A sum of squares for two coupled anharmonic coordinates

(a) A particle in two dimensions has H = −∇² + V with V = 4x⁴ + x²y²/4 + 9y⁴ + 2x² (ħ²/2m = 1). E₀ is its lowest energy. Enclose E₀ between a sum of squares and a Gaussian.
(b) As in (a), with V = 4x⁴ + 9x²y² + 9y⁴ + 2x².

Bounds are rounded outwards (lower ones down, upper ones up). Gaps and percentages come from the rounded numbers as printed.

(a) For any real vector field W, H = ΣAᵢ†Aᵢ + U with Aᵢ = ∂ᵢ + Wᵢ and U = V + div W − |W|². So E₀ ≥ min U.

W = (2x, 2y) has div W = 4 and |W|² = 4x² + 4y², so
  U = 4x⁴ + x²y²/4 + 9y⁴ − 2x² − 4y² + 4
    = 4(x² + y²/32 − 1/4)² + (2303/256)(y² − 72/329)² + 156/47
and E₀ ≥ 156/47 > 3.31.

Upper bound. Let ψ² be Gaussian with variances (α, β) and mean 0, so that its kinetic energy is 1/(4α) + 1/(4β). Here ⟨V⟩ = 12α² + αβ/4 + 27β² + 2α. With α = 1/6 and β = 1/6, E₀ ≤ (3/2 + 3/2) + (1/3 + 1/144 + 3/4 + 1/3) = 637/144 < 4.43.

So 3.31 ≤ E₀ ≤ 4.43, a gap of 26% of the zero-point energy. Numerically (uncertified) E₀ ≈ 4.323. On the same scale the lower bound misses it by 23%, and the upper by 2.5%.

(b) W = (5x/2, 5y/2) has div W = 5 and |W|² = 25x²/4 + 25y²/4, so
  U = 4x⁴ + 9x²y² + 9y⁴ − 17x²/4 − 25y²/4 + 5
    = 4(x² + 9y²/8 − 17/32)² + (63/16)(y² − 47/252)² + 941/252
and E₀ ≥ 941/252 > 3.73.

Upper bound. Here ⟨V⟩ = 12α² + 9αβ + 27β² + 2α. With α = 1/6 and β = 1/6, E₀ ≤ (3/2 + 3/2) + (1/3 + 1/4 + 3/4 + 1/3) = 14/3 < 4.67.

So 3.73 ≤ E₀ ≤ 4.67, a gap of 20% of the zero-point energy. Numerically (uncertified) E₀ ≈ 4.594. On the same scale the lower bound misses it by 19%, and the upper by 1.7%.